The curvature of the energy in N for atoms coupled to cavities on two triangles that share a side

The bonds ⟨ij⟩ are 1–2, 1–3, 2–3, 2–4, 3–4. N bosonic excitations hop by −Σ t(bᵢ†bⱼ + bⱼ†bᵢ). On sites 1 and 4 a two-level atom holds at most one, at energy δ, and elsewhere a cavity holds any number, at energy 0. With E(N) the lowest eigenvalue, is G = E(N + 1) + E(N − 1) − 2E(N) positive?
  N = 2; t = 1; δ = 1

Bounds are rounded outwards (lower ones down, upper ones up). Percentages come from the rounded numbers as printed.

Take N = 1. Use the symmetric wavefunction ψ of the N positions, labelled by the sites' occupations. A hop from a site with n bosons then carries a factor n. No off-diagonal element is positive, so by Perron–Frobenius some ground state is nonnegative and has every symmetry. Up to the site permutations (1 4) and (2 3), the amplitudes (with their weights) are ψ₁ on 1000 (2), ψ₂ on 0100 (2). The weight w counts the configurations that share an amplitude, times N!/Π nᵢ!. H is symmetric for the squared norm Σ wψ², and ⟨H⟩ = Σ wψ(Hψ)/Σ wψ². On the amplitudes, H acts as
  (Hψ)₁ = ψ₁ − 2ψ₂
  (Hψ)₂ = −2ψ₁ − ψ₂
For any positive ψ, the lowest level is a weighted average of the entry-by-entry ratios Hψ/ψ, as the overlap of ψ with that nonnegative ground state shows. So the least ratio is a lower bound (Barta), while ⟨H⟩ is an upper bound. ψ = (13, 21) gives Hψ = (−29, −47), with ratios of about −2.23, −2.24. The least gives E(1) ≥ −47/21 ≥ −2.2381, and ⟨H⟩ = (−754 − 1974)/(338 + 882) = −682/305 ≤ −2.2360.

Take N = 2. The amplitudes (with their weights) are ψ₁ on 1100 (8), ψ₂ on 1001 (2), ψ₃ on 0200 (2), ψ₄ on 0110 (2). Now
  (Hψ)₁ = −ψ₂ − ψ₃ − ψ₄
  (Hψ)₂ = −4ψ₁ + 2ψ₂
  (Hψ)₃ = −4ψ₁ − 2ψ₄
  (Hψ)₄ = −4ψ₁ − 2ψ₃
ψ = (14, 9, 25, 25) gives Hψ = (−59, −38, −106, −106), with ratios of about −4.21, −4.22, −4.24, −4.24. The least gives E(2) ≥ −4.24, and ⟨H⟩ = (−6608 − 684 − 5300 − 5300)/(1568 + 162 + 1250 + 1250) = −994/235 ≤ −4.2297.

Take N = 3. The amplitudes (with their weights) are ψ₁ on 1200 (12), ψ₂ on 1110 (12), ψ₃ on 1101 (12), ψ₄ on 0300 (2), ψ₅ on 0210 (6). Now
  (Hψ)₁ = ψ₁ − 2ψ₂ − 2ψ₃ − ψ₄ − ψ₅
  (Hψ)₂ = −2ψ₁ + ψ₂ − 2ψ₃ − 2ψ₅
  (Hψ)₃ = −2ψ₁ − 2ψ₂ + ψ₃
  (Hψ)₄ = −6ψ₁ − 3ψ₅
  (Hψ)₅ = −2ψ₁ − 4ψ₂ − ψ₄ − 2ψ₅
ψ = (19, 19, 11, 37, 37) gives Hψ = (−115, −115, −65, −225, −225), with ratios of about −6.05, −6.05, −5.91, −6.08, −6.08. The least gives E(3) ≥ −225/37 ≥ −6.0811, and ⟨H⟩ = (−26220 − 26220 − 8580 − 16650 − 49950)/(4332 + 4332 + 1452 + 2738 + 8214) ≤ −6.0575.

Hence G ≥ −6.0811 − 2.2381 − 2·(−4.2297) = 0.1402 and G ≤ −6.0575 − 2.236 − 2·(−4.24) = 0.1865, a range of 28% of the uncertified numerical value 0.166. So G > 0, and at any chemical potential μ strictly between −1.9916 and −1.8514, E − μN is lower at N = 2 than at 1 or 3.